Quantum bond vibrations in a C₁₅H₉⁻ skeleton with one four-membered ring and three six-membered rings

In a Su–Schrieffer–Heeger model without Coulomb terms, 16 π electrons in all, each of spin ½, move on 15 carbon atoms, bonded along 1–2–3–4–5–6–7–8–9–10–1, 2–15–14–13–4, 3–8, 5–12–11–6. The one-electron matrix h has −t on each of the 18 bonds, and each t is the coordinate of its own untruncated oscillator, with the potential (t − 1)²/κ and the quantum ω. In units of an unstrained bond's hopping, κ = 1 and ω = 0.1. Enclose the ground energy E, counted from the free oscillators' zero-point energy.

Bounds are rounded outwards (lower ones down, upper ones up), and both terms of a bond's energy are rounded so as to lower it. The tables' gaps come from the printed numbers.

At t = 1, det(x + h) = x(x − 1)(x + 1)(x¹² − 17x¹⁰ + 107x⁸ − 312x⁶ + 427x⁴ − 238x² + 29). The occupied Hückel levels are −2.548, −2.089, −1.742, −1.353, −1.056, −1.000, −0.407, 0, which before rounding give −20.388. A Lewis structure that doubles 2–15, 3–4, 5–12, 6–11, 7–8, 9–10, 13–14, at t = 2, gives E ≤ −7·3 = −21.

At any geometry the electrons' energy is at least −tr|X| + μ, with X = h − μ, and tr|X| ≤ tr(A + XA⁻¹X)/2 for every matrix A > 0. That is quadratic in the t's, so H lies above a set of softened harmonic oscillators. For μ = 0 and a diagonal A, each atom adds −A/2. A bond gains −ct², with c the mean of 1/A on its two atoms, and its ground energy is −c/(1 − κc) + (ω/2)(√(1 − κc) − 1).
A = 2.6, as in McClelland's bound, gives E ≥ −15·1.3 − 18(0.625 + 0.0108) = −30.9444. Better, take A = 2.4 on the nine atoms with two bonds and 2.8 on the six atoms with three bonds:
five bonds of type 2–2: c = 5/12, 1 − κc = 7/12, energy −0.7143 − 0.0119
eight bonds of type 2–3: c = 65/168, 1 − κc = 103/168, energy −0.6311 − 0.0109
five bonds of type 3–3: c = 5/14, 1 − κc = 9/14, energy −0.5556 − 0.01
So E ≥ −(9·2.4 + 6·2.8)/2 − 5·0.7262 − 8·0.642 − 5·0.5656 = −30.795.

From above, relaxing the bonds to t = 1 + κp, with p the bond order, moves the levels to −3.92, −3.20, −2.81, −2.13, −1.70, −1.61, −1.00, 0, at an elastic cost of 6.216. From the unrounded levels, that determinant gives E ≤ −26.508, and mixing in states with one phonon and one electron–hole pair gives E ≤ −26.590 (40 ms). The unrounded levels' HOMO–LUMO gap goes from 0.407 to 0.997. The tables give upper minus lower bound relative to the upper bound's gain over Hückel, here 6.202. The choice A = |X|, with μ at the Fermi level, makes the inequality exact at one geometry. At the relaxed one its diagonal is 2.08, 2.51, 2.41, 2.50, 2.14, 2.35, 2.10, 2.47, 2.08, 2.24, 1.95, 2.05, 2.05, 2.25, 2.05. The first two rows are worked above, and the last bound is a separate certificate with a full matrix A.
A | E ≥ | gap
a number | −30.9444 | 70%
by number of bonds | −30.795 | 68%
|X| with every t ≈ 1.56 | no bound: the oscillators are unstable | undefined
|X| at the relaxed geometry | no bound: the oscillators are unstable | undefined
optimized (0.5 s) | −26.926 | 5.4%

The optimized A leaves frequencies of 0.07 to 0.81 times ω. Against the determinant it loses 0.418, 15% of that in the potential's minimum and 85% in zero-point energy, while the phonon admixture gains 0.082. Uncertified:
bonds | Hückel p | relaxed t | mean t in the lower bound
1–2 | 0.55 | 1.54 | 1.54
1–10 | 0.70 | 1.71 | 1.69
2–3 | 0.53 | 1.54 | 1.54
2–15 | 0.55 | 1.54 | 1.53
3–4 | 0.49 | 1.48 | 1.49
3–8 | 0.53 | 1.55 | 1.52
4–5 | 0.54 | 1.59 | 1.54
4–13 | 0.58 | 1.55 | 1.57
5–6 | 0.41 | 1.47 | 1.40
5–12 | 0.43 | 1.28 | 1.38
6–7 | 0.77 | 1.81 | 1.74
6–11 | 0.33 | 1.16 | 1.27
7–8 | 0.47 | 1.43 | 1.46
8–9 | 0.61 | 1.62 | 1.60
9–10 | 0.64 | 1.63 | 1.64
11–12 | 0.73 | 1.89 | 1.76
13–14 | 0.66 | 1.67 | 1.65
14–15 | 0.68 | 1.68 | 1.68

one change | range of relaxed t | E ≥, relaxed A | E ≥, optimized A | E ≤ | gap
ω = 0.03 | as above | unstable | −26.675 | −26.534 | 2.3%
ω = 0.3 | as above | unstable | −27.598 | −26.729 | 14%
ω = 0.5 | as above | unstable | −28.218 | −26.846 | 21%
ω = 1 | as above | unstable | −29.621 | −27.077 | 38%
κ = 0.1 | 1.03 to 1.08 | −21.047 | −21.046 | −21.003 | 7.0%
κ = 0.2 | 1.06 to 1.16 | −21.703 | −21.700 | −21.619 | 6.6%
κ = 0.3 | 1.08 to 1.24 | −22.358 | −22.352 | −22.236 | 6.3%
κ = 1.2 | 1.17 to 2.09 | unstable | −28.247 | −27.845 | 5.4%
κ = 1.5 | 1.19 to 2.39 | unstable | −30.237 | −29.732 | 5.4%